A gap by homotopy, when a simple bound is too crude: 6 electrons in 6 orbitals of the molecule COC(N)=C=O with its C3–C5 bond stretched to 2.30 Å

The molecule C₃H₅NO₂ (SMILES COC(N)=C=O, with its heavy atoms numbered from the left), with its C3–C5 bond stretched from 1.31 to 2.30 Å. Its heavy atoms lie in the xy plane. Bond lengths in Å: C5–O6 1.17. We keep 6 electrons in 6 localized RHF/6-31G orbitals, and freeze the other 40. Filled in the mean field: 1 = sp(C5), 2 = πz(C5–O6), 3 = π(C5–O6). Empty: 4 = πz*(C5–O6), 5 = π*(C5–O6), 6 = p(C3).
H = Σ h_pq E_pq + ½ Σ (pq|rs) (E_pq E_rs − δ_qr E_ps), where E_pq = a†_p↑ a_q↑ + a†_p↓ a_q↓. It is defined by these rounded integrals, in millihartree, with h_pq = h_qp and (pq|rs) = (qp|rs) = (rs|pq). Any others are small, and are set to zero.
h11 = −2645, h22 = −3100, h33 = −3093, h44 = −2532, h55 = −2614, h66 = −1115, h13 = 3, h15 = 1, h16 = −259, h24 = 143, h35 = 143, h36 = −5, h56 = −2
(11|11) = 620, (11|22) = 352, (11|33) = 356, (11|44) = 490, (11|55) = 499, (11|66) = 340, (22|22) = 640, (22|33) = 580, (22|44) = 493, (22|55) = 482, (22|66) = 190, (33|33) = 629, (33|44) = 463, (33|55) = 516, (33|66) = 191, (44|44) = 535, (44|55) = 505, (44|66) = 265, (55|55) = 569, (55|66) = 247, (66|66) = 599
(12|12) = 17, (13|13) = 19, (14|14) = 69, (15|15) = 73, (16|16) = 44, (23|23) = 27, (24|24) = 135, (25|25) = 13, (26|26) = 1, (34|34) = 13, (35|35) = 146, (36|36) = 1, (45|45) = 23, (46|46) = 7, (56|56) = 6
(11|15) = −1, (11|16) = 79, (11|24) = 102, (11|35) = 108, (11|36) = 1, (11|56) = 1, (22|16) = 47, (22|24) = −122, (22|35) = −107, (22|36) = 1, (22|56) = 1, (33|16) = 48, (33|24) = −99, (33|35) = −119, (33|36) = 1, (33|56) = 1, (44|15) = 1, (44|16) = 69, (44|24) = 26, (44|35) = 20, (44|36) = 1, (44|56) = 2, (55|13) = 1, (55|15) = 2, (55|16) = 76, (55|24) = 14, (55|35) = 25, (55|36) = 2, (55|56) = 2, (66|13) = 2, (66|15) = 2, (66|16) = −62, (66|24) = 41, (66|35) = 41, (66|36) = −1, (66|56) = 2
(12|14) = 34, (12|26) = 4, (12|46) = 10, (13|15) = 36, (13|35) = 1, (13|36) = 5, (13|56) = 10, (14|26) = 9, (14|45) = 1, (14|46) = 19, (15|16) = −1, (15|35) = 1, (15|36) = 9, (15|56) = 20, (16|24) = 19, (16|35) = 21, (23|25) = −9, (23|34) = −8, (23|45) = 16, (24|35) = 114, (24|56) = 1, (25|34) = 13, (25|45) = 4, (26|46) = 3, (34|45) = 5, (35|56) = 1, (36|56) = 3

The aim is a proved window on the lowest singlet level of one symmetry, starting from an operator below H whose levels can be written down. The exact low levels and their states were computed first, by diagonalization. No proof relies on them, but they were used to pose the problem, and help to choose the symmetry, where to start, which bounds to try or keep and when to stop. A ket such as |u220d0⟩ is the normalized, spin-adapted configuration with those occupations n1, n2, …, where u and d are single electrons that raise and lower the running spin by ½ (Condon–Shortley phases, creators in orbital order). Numbers are shown rounded, so 0.00 need not be exactly zero, and bounds are rounded outwards. Any number whose inputs aren't all shown comes from unrounded values, and a list of the lowest or largest may stop within a tie.

Setting up
Every term of H conserves the parity of n2 + n4. E₁ ≤ E₂ ≤ … are the levels of H on the 95 singlet configurations of 6 electrons with n2 + n4 even.
Measure energies from ⟨222000|H|222000⟩ = 2h11 + 2h22 + 2h33 + (11|11) + (22|22) + (33|33) + 4(11|22) + 4(11|33) + 4(22|33) − 2(12|12) − 2(13|13) − 2(23|23) = −2·2645 − 2·3100 − 2·3093 + 620 + 640 + 629 + 4·352 + 4·356 + 4·580 − 2·17 − 2·19 − 2·27 = −10761. The mean field of |222000⟩, F_pq = h_pq + Σ_r n_r [(pq|rr) − ½(pr|rq)], has F11 = −645, F22 = −640, F33 = −638, F44 = 143, F55 = 148 and F66 = 281, with the rest at most 5 in size.
The lowest diagonal energies:
  |222000⟩ at 0
  ⟨u220d0|H|u220d0⟩ = F55 − F11 − (11|55) + 2(15|15) = 148 + 645 − 499 + 2·73 = 440 (sp(C5) → π*)
  ⟨2u2d00|H|2u2d00⟩ = F44 − F22 − (22|44) + 2(24|24) = 143 + 640 − 493 + 2·135 = 560 (πz → πz*)
  |22u0d0⟩ at 562

A trial state for E₁
Let ψ be the normalized lowest state in a trial space of selected configurations, with the mean μ (an upper bound), the residual r = (H − μ)ψ and the variance σ² = |r|². Select |222000⟩. Then μ = 0.0 and σ² = 101000. Adding a configuration f, with residual r and Δ = H_ff − μ, should lower μ by the second-order gain √(Δ²/4 + r²) − Δ/2 ≈ r²/Δ. Each addition cancels its share of σ², but brings new residuals.
Candidates to add:
  |220020⟩ (π² → π*²): r = 146, Δ = 998, gain 21, share 21%
  |2uudd0⟩ (πz π → πz* π*): r = −175, Δ = 1110.5, gain 27, share 30%
  |2udud0⟩: r = −127, Δ = 903.5, gain 18, share 16%
  |202200⟩ (πz² → πz*²): r = 135, Δ = 1039, gain 17, share 18%
  |022200⟩: r = 69, Δ = 909, gain 5.2, share 5%
  |022020⟩: r = 73, Δ = 925, gain 5.7, share 5%
Add all but |022200⟩ and |022020⟩, the best four of these for μ. Then μ = −58.39 and σ² = 32900. If the first level is E and the second is at least β > μ, then ⟨(H − E)(H − β)⟩ ≥ 0 gives Temple's bound E ≥ μ − σ²/(β − μ), whose last term is the loss.

Dropping every square
For any occupations ν, put ρ_pp = n_p − ν_p and, for p < q, ρ_pq = E_pq + E_qp. With a and b running over these pairs, H = c + Σ u_a ρ_a + W, where W = ½ Σ (a|b) ρ_a ρ_b and u_pq = h_pq + Σ_r [ν_r (pq|rr) − ½(pr|rq)]. Any part of W with a positive definite matrix is a sum of squares and can be dropped, as in Onsager's argument.
Take ν from |222000⟩, so that u_pq = F_pq + ½ Σ_r (ν_r − 1)(pr|rq):
  u11 = −645 + ½(620 + 17 + 19 − 69 − 73 − 44) = −410
  u22 = −640 + ½(17 + 640 + 27 − 135 − 13 − 1) = −372.5
  u33 = −638 + ½(19 + 27 + 629 − 13 − 146 − 1) = −380.5
  u44 = 143 + ½(69 + 135 + 13 − 535 − 23 − 7) = −31
  u55 = 148 + ½(73 + 13 + 146 − 23 − 569 − 6) = −35
  u66 = 281 + ½(44 + 1 + 1 − 7 − 6 − 599) = −2
  u16 = 1 + ½(79 + 4 + 5 − 19 − 20 + 62) = 56.5
  u24 = 1 + ½(34 − 122 − 8 − 26 − 4 − 3) = −63.5
  u35 = −1 + ½(36 − 9 − 119 − 5 − 25 − 3) = −63.5
  u13 = 2.5, u15 = −2.5, u36 = 0.5, u56 = 2.5
There W has the mean ½ Σ (pq|pq)⟨ρ_pq²⟩ = 69 + 73 + 44 + 135 + 13 + 1 + 13 + 146 + 1 = 495, so c = −495. The rounded matrix (a|b) is positive definite, by an exact check, once 1 is added to each (pq|pq) with p < q. As ρ_pq² ≤ 4, this shows that W ≥ −½·1·4·15 = −30. That leaves the one-electron operator 1801 + Σ u_pq E_pq. Rotating the orbitals within each symmetry to diagonalize u turns its diagonal into −417.8, −383.9, −391.7, −19.6, −23.8 and 5.8. The lowest fillings in this sector:
  222000, one singlet: 1801 − 2·417.84 − 2·383.9 − 2·391.7 = −585.9
  212100, one singlet: −585.87 + 383.9 − 19.57 = −221.5
  221010, one singlet: −585.9 + 391.7 − 23.8 = −218.0
  122010, one singlet: −585.87 + 417.84 − 23.8 = −191.8
  221001, one singlet: −585.9 + 391.7 + 5.8 = −188.4
  122001, one singlet: −585.87 + 417.84 + 5.8 = −162.2
  202020, one singlet: −585.9 + 2·383.93 − 2·23.8 = 134.4
  202200, one singlet: −585.9 + 2·383.9 − 2·19.57 = 142.8
So E₁ ≥ −586, E₂ ≥ −222, E₆ ≥ −163 and E₇ ≥ 134. With β = −222, which isn't above μ, there's no bound yet.

Putting the squares back gradually
Call that one-electron operator B. As V = H − B ≥ 0, every level of H(s) = B + sV rises with s. So start from a level of B that is high enough, and raise s, so that the level below rises towards it. A lower bound on that level there holds for all larger s, which leaves one level fewer to follow (Goerisch's and Plum's homotopy).
The eigenvalues θ₁ ≤ θ₂ ≤ … of H in a trial space of selected configurations (Ritz values) bound the levels from above. Their unit vectors φ_k, with the largest coefficient positive, have residuals r_k = (H − θ_k)φ_k outside that space. Lehmann's bound is Temple's for m states at once. If level m + 1 is at least β > θ_m, then levels 1 to m are at least the eigenvalues, in order, of the matrix L_kl = θ_k δ_kl − r_k·r_l/√((β − θ_k)(β − θ_l)). For every s, select the 89 configurations with at most four electrons moved from |222000⟩. Each bound is L's top eigenvalue. At each stage, scan all the remaining s up to 1, in steps of 0.02, and take the one with the highest bound plus 15s, which favours long steps. The rows show that s, up to two others near it and the one nearest the estimate. The homotopy was run from each of B's levels 3 to 8, in each of three trial spaces. The run below was picked, among those of at most four stages that raise s at least twice, for a wide gap at a low cost.
At s = 0, θ₆ = −162 belongs to 0.90|u2200d⟩ + 0.20|uu2d0d⟩ + …, in which ⟨V⟩ = 1003. So it should reach β = 134 near s = 296/1003 = 0.30. From the scan:
  s = 0.26: θ₆ = 76.4, L66 = 76.4 − 10.7/57.6 = 76.2, level 6 ≥ 76
  s = 0.3: θ₆ = 110.7, L66 = 110.7 − 14.6/23.3 = 110.1, level 6 ≥ 110
  s = 0.32: θ₆ = 127.5, L66 = 127.5 − 17.5/6.50 = 124.8, the other entries lift the top eigenvalue to 125.7, level 6 ≥ 125
  s = 0.36: θ₆ = 160.4, too far
Take s = 0.32, so E₆ ≥ 125. There θ₅ = 125.4 leaves no room for another step, but the same matrix gives E₅ ≥ 116.
At s = 0.32, θ₄ = 92 belongs to 0.71|u2200d⟩ − 0.43|2u2d00⟩ + …, in which ⟨V⟩ = 745. So it should reach β = 116 near s = 0.32 + 24/745 = 0.35. From the scan:
  s = 0.32: θ₄ = 91.6, L44 = 91.6 − 43.4/24.4 = 89.8, level 4 ≥ 89
  s = 0.34: θ₄ = 106.3, L44 = 106.34 − 66.3/9.66 = 99.5, level 4 ≥ 99
  s = 0.36: θ₄ = 120.8, too far
Take s = 0.34, so E₄ ≥ 99.
At s = 0.34, θ₃ = 6 belongs to 0.95|u220d0⟩ − 0.19|u2d020⟩ + …, in which ⟨V⟩ = 548. So it should reach β = 99 near s = 0.34 + 93/548 = 0.51. From the scan:
  s = 0.46: θ₃ = 70.3, L33 = 70.3 − 18.5/28.7 = 69.7, level 3 ≥ 69
  s = 0.5: θ₃ = 91.4, L33 = 91.41 − 20.8/7.59 = 88.7, level 3 ≥ 88
  s = 0.52: θ₃ = 101.9, too far
  s = 0.54: θ₃ = 112.3, too far
Take s = 0.5, so E₃ ≥ 88.
At s = 0.5, θ₂ = 67 belongs to 0.70|2u2d00⟩ − 0.69|22u0d0⟩ + …, in which ⟨V⟩ = 468. So it should reach β = 88 near s = 0.5 + 21/468 = 0.54. From the scan:
  s = 0.5: θ₂ = 67.0, L22 = 67.0 − 1.87/21.0 = 66.9, level 2 ≥ 66
  s = 0.54: θ₂ = 85.5, L22 = 85.49 − 2.12/2.51 = 84.6, level 2 ≥ 84
  s = 0.56: θ₂ = 94.6, too far
Take s = 0.54, so E₂ ≥ 84.

Closing the window on E₁
With β = 84, E₁ ≥ −58.39 − 32900/142.4 = −290. From here, aim for a window of at most 10 on E₁.

Improving the trial state for E₁
The largest |r| are 80 on |2u0d20⟩, 78 on |20u2d0⟩ and 69 on |022020⟩. Totals above each cut:
  above 50: five configurations, gain 17, share 76%
  above 30: eight configurations, gain 24, share 93%
  above 10: 14 configurations, gain 26, share 98%
  above 5: 22 configurations, gain 26, share 99.5%
This step's goal is to bring the window on E₁ below 9.2. Of the cuts on |r| that were tried (50, 30, 20 and 10), take the highest that meets the goal. Add all above 10, and then any whose new residuals are above it, which takes the trial space from five to 24 configurations. Then μ = −80.4 and σ² = 883. So E₁ ≥ −80.44 − 883/164 = −85.9.

Result
So E₁ lies in [−85.9, −80.4], a window of 5.5. Diagonalization gives E₁ = −80.95 and E₂ = 274 (computed).